Classical Heisenberg spins on the rock-salt lattice, with J₁, J₂, J₂′ and J₃

The infinite rock-salt lattice consists of the integer points (x, y, z), of type A where x + y + z is even and B where it is odd, with metric R² = x² + y² + z². Each site has a classical unit vector S in three dimensions, and H = Σ J Sᵢ·Sⱼ, counting each pair once, with couplings labelled by symmetry class.

class | R² | example | pairs per site
1 | 1 | (0,0,0) to (1,0,0), A–B | 3
2 | 2 | (0,0,0) to (1,1,0), A–A | 3
2′ | 2 | (1,0,0) to (0,1,0), B–B | 3
3 | 3 | (0,0,0) to (1,1,1), A–B | 4

Bound the ground-state energy per site, E₀, for (J₁, J₂, J₂′, J₃) = (−10, −8, 4, 7), (12, −8, 11, −3), (−10, 6, 3, 6) and (3, 2, 1, 1).

Decimal bounds are rounded outwards (lower ones down, upper ones up). Gaps come from the printed bounds.

The Luttinger–Tisza method relaxes |S| = 1 on every site to ⟨|S|²⟩ = 1 on average. The energy is then a quadratic form in Fourier modes, so E₀ ≥ min λ(k), where λ is the lowest eigenvalue of Λ = ½ Σ J e^(ik·r), summed over the separations r from one sublattice to another. Here k·r = ux + vy + wz, and the sublattices are those of (0,0,0) and (1,0,0). The nonzero upper entries are
Λ₁₁ = 2J₂(cos u cos v + cos u cos w + cos v cos w)
Λ₁₂ = J₁(cos u + cos v + cos w) + 4J₃ cos u cos v cos w
Λ₂₂ = 2J₂′(cos u cos v + cos u cos w + cos v cos w)

Symmetric points of the zone, with some exact eigenvalues, are:
k₁ = (0°, 0°, 0°)
k₂ = (180°, 0°, 0°)
k₃ = (180°, 90°, 0°): −2J₂′, −2J₂
k₄ = (90°, 90°, 90°): 0 (×2)

For (−10, −8, 4, 7), in terms of each class's mean C = ⟨Sᵢ·Sⱼ⟩, the energy per site is E = −30C₁ − 24C₂ + 12C₂′ + 28C₃ ≥ −94. A squared sum of the spins a, b, c, … of a cluster is never negative, and averaging it over the cluster's symmetry images constrains these means. Brackets give the classes of its pairs. Elaborate squares can do better than simple ones, but are listed only where they match the best bound from λ.
On the rectangle a (0,0,0), b (1,1,0), c (0,0,1), d (1,1,1) [ac, bd in class 1; ab in 2; cd in 2′; ad, bc in 3], ⟨|b + c − a − d|²⟩ = 4 − 4C₁ − 2C₂ − 2C₂′ + 4C₃, so L₁ = 2 − 2C₁ − C₂ − C₂′ + 2C₃ ≥ 0.
On the tetrahedron a (0,0,0), b (0,1,0), c (1,1,0), d (1,0,1) [ab, bc in 1; ac, ad, cd in 2; bd in 3], L₂ = ⟨|b + 2d − a − c|²⟩ = 7 − 4C₁ − 6C₂ + 4C₃ ≥ 0.
On the tetrahedron a (0,0,0), b (1,0,0), c (0,1,0), d (0,0,1) [ab, ac, ad in 1; bc, bd, cd in 2′], ⟨|b + c + d − a|²⟩ = 4 − 6C₁ + 6C₂′, so L₃ = 2 − 3C₁ + 3C₂′ ≥ 0.
On the regular tetrahedron a (1,0,0), b (0,1,0), c (0,0,1), d (1,1,1) [all pairs in class 2′], ⟨|a + b + c + d|²⟩ = 4 + 12C₂′, so L₄ = 1 + 3C₂′ ≥ 0. So E + 259/6 = 9L₁ + (5/2)L₂ + (2/3)L₃ + (19/3)L₄ ≥ 0.
In floating point, λ = −48.0555, −35.8497, −8, 0 at the symmetric points. The least found is −48.0555, at k₁. That is weaker than the bound so far. The eigenvector at (0°, 0°, 0°) would need |S|² = (1.998, 0.002) on the sublattices.
Lyons and Kaplan fix ⟨|S|²⟩ on each type of site, so a shift of Λ’s diagonal that sums to zero costs unit spins nothing. Adding 114/13 on A and −114/13 on B lifts the least λ to −39.3054, at k₂. A grid of N steps along each reciprocal period misses at most B(2π/N)²/8, where B sums bounds on Λ's second derivatives in those phases. With B = 315/2, the grid N = 8192 (refined only where needed, in interval arithmetic) has the least λ = −39.3054, and so proves E₀ ≥ −39.3055, in 0.2 s.
Collinear spins at azimuth k·r + φ on the site at r (one φ for each sublattice), with k = (180°, 0°, 0°), φ = (0°, 0°), all at polar angle 90° (as whenever none is given), have C = (1/3, −1/3, −1/3, −1) and E = −34. Coplanar spins with k = (180°, 0°, 0°), φ = (0°, 0°) and polar angles (143.6°, 91.7°) have C = (0.221597, 0.530472, −0.332160, −0.569280) and E ≤ −39.3049. So −39.3055 ≤ E₀ ≤ −39.3049. Relative to the size of the upper bound, the gaps were 139% (bonds), 9.8% (squares) and 0.0015% (Lyons–Kaplan).

For (12, −8, 11, −3), E = 36C₁ − 24C₂ + 33C₂′ − 12C₃ ≥ −105.
On the sites of L₂, L₅ = ⟨|a + b + c − 2d|²⟩ = 7 + 4C₁ − 6C₂ − 4C₃ ≥ 0.
On a (0,0,0), b (1,0,0), c (0,1,0), d (0,0,1), e (1,1,1) [ab, ac, ad in 1; bc, bd, be, cd, ce, de in 2′; ae in 3], L₆ = ⟨|a + b + c + d + e|²⟩ = 5 + 6C₁ + 12C₂′ + 2C₃ ≥ 0.
On the sites of L₃, ⟨|a + b + c + d|²⟩ = 4 + 6C₁ + 6C₂′, so L₇ = 2 + 3C₁ + 3C₂′ ≥ 0. So E + 131/3 = (1/3)L₄ + 4L₅ + 2L₆ + (8/3)L₇ ≥ 0.
Here λ = −52.8466, −33.6105, −22, 0 at the symmetric points. The least found is −52.8466, at k₁. That is weaker than the bound so far. The eigenvector at (0°, 0°, 0°) would need |S|² = (1.92, 0.08) on the sublattices.
Adding 297/25 on A and −297/25 on B lifts the least λ to −42.1098, at k₂. With B = 153, the grid N = 8192 has the least λ = −42.10977, and so proves E₀ ≥ −42.1098, in 0.2 s.
Collinear spins with k = (180°, 0°, 0°), φ = (0°, 180°) have C = (−1/3, −1/3, −1/3, 1) and E = −27. Coplanar spins with k = (180°, 0°, 0°), φ = (0°, 180°) and polar angles (160.5°, 76.4°) have C = (−0.329804, 0.851431, −0.259611, 0.102793) and E ≤ −42.1079. So −42.1098 ≤ E₀ ≤ −42.1079. The gaps were 149% (bonds), 3.7% (squares) and 0.0045% (Lyons–Kaplan).

For (−10, 6, 3, 6), E = −30C₁ + 18C₂ + 9C₂′ + 24C₃ ≥ −81.
On the regular tetrahedron a (0,0,0), b (1,1,0), c (1,0,1), d (0,1,1) [all pairs in class 2], ⟨|a + b + c + d|²⟩ = 4 + 12C₂, so L₈ = 1 + 3C₂ ≥ 0. So E + 43 = 7L₁ + (16/3)L₃ + (25/3)L₈ + 10(1 + C₃) ≥ 0.
Here λ = 16.1833, −43.1321, −12, 0 at the symmetric points. The least found is −43.1321, at k₂. That is weaker than the bound so far. The eigenvector at (180°, 0°, 0°) would need |S|² = (1.09, 0.91) on the sublattices.
Adding 3 on A and −3 on B lifts the least λ to −43, at k₂.
Collinear spins with k = (180°, 0°, 0°), φ = (0°, 0°) have C = (1/3, −1/3, −1/3, −1) and E = −43. So E₀ = −43. The gaps were 88% (bonds) and 0 (squares).

For (3, 2, 1, 1), E = 9C₁ + 6C₂ + 3C₂′ + 4C₃ ≥ −22.
On a (0,0,0), b (1,0,0), c (0,1,0), d (1,1,0), e (1,0,1) [ab, ac, bd, be, cd in 1; ad, ae, de in 2; bc in 2′; ce in 3], L₉ = ⟨|a + b + c + d + e|²⟩ = 5 + 10C₁ + 6C₂ + 2C₂′ + 2C₃ ≥ 0.
On a (0,0,0), b (1,0,0), c (0,1,0), d (1,1,0), e (1,0,1), f (0,1,1) [ab, ac, bd, be, cd, cf in 1; ad, ae, af, de, df, ef in 2; bc in 2′; bf, ce in 3], ⟨|a + b + c + d + e + f|²⟩ = 6 + 12C₁ + 12C₂ + 2C₂′ + 4C₃, so L₁₀ = 3 + 6C₁ + 6C₂ + C₂′ + 2C₃ ≥ 0.
On the octahedron a (0,0,0), b (0,1,0), c (1,1,0), d (0,0,1), e (1,0,1), f (1,1,1) [ab, ad, bc, cf, de, ef in 1; ac, ae, ce in 2; bd, bf, df in 2′; af, be, cd in 3], ⟨|a + b + c + d + e + f|²⟩ = 6 + 12C₁ + 6C₂ + 6C₂′ + 6C₃, so L₁₁ = 1 + 2C₁ + C₂ + C₂′ + C₃ ≥ 0.
On a (0,0,0), b (0,1,0), c (1,1,0), d (0,0,1), e (1,0,1) [ab, ad, bc, de in 1; ac, ae, ce in 2; bd in 2′; be, cd in 3], L₁₂ = ⟨|a + b + c + d + e|²⟩ = 5 + 8C₁ + 6C₂ + 2C₂′ + 4C₃ ≥ 0. So E + 49/10 = (1/10)L₉ + (1/5)L₁₀ + (9/5)L₁₁ + (2/5)L₁₂ ≥ 0.
Here λ = −4.3417, −4.4142, −4, 0 at the symmetric points. The least found is −4.4142, at k₂. With B = 135/4, the grids N = 8, 64, 8192 each have the least λ = −4.4142, and so prove E₀ ≥ −7.1, −4.455, −4.4143, in 0.6 s. The eigenvector at (180°, 0°, 0°) would need |S|² = (1.71, 0.29) on the sublattices.
Adding 2/25 on A and −2/25 on B lifts the least λ to −4.3599, at k₁. With B = 135/4, the grid N = 8192 has the least λ = −4.35988, and so proves E₀ ≥ −4.3599, in 0.6 s.
Collinear spins with k = (0°, 0°, 0°), φ = (0°, 180°) have C = (−1, 1, 1, −1) and E = −4. Coplanar spins with k = (0°, 0°, 180°), φ = (0°, 0°) and polar angles (40.7°, 163.4°) have C = (−0.66444, 0.43302, 0.89118, −0.91283) and E ≤ −4.3596. So −4.3599 ≤ E₀ ≤ −4.3596. The gaps were 405% (bonds), 12% (squares), 1.3% (Luttinger–Tisza) and 0.0069% (Lyons–Kaplan, at the level of rounding).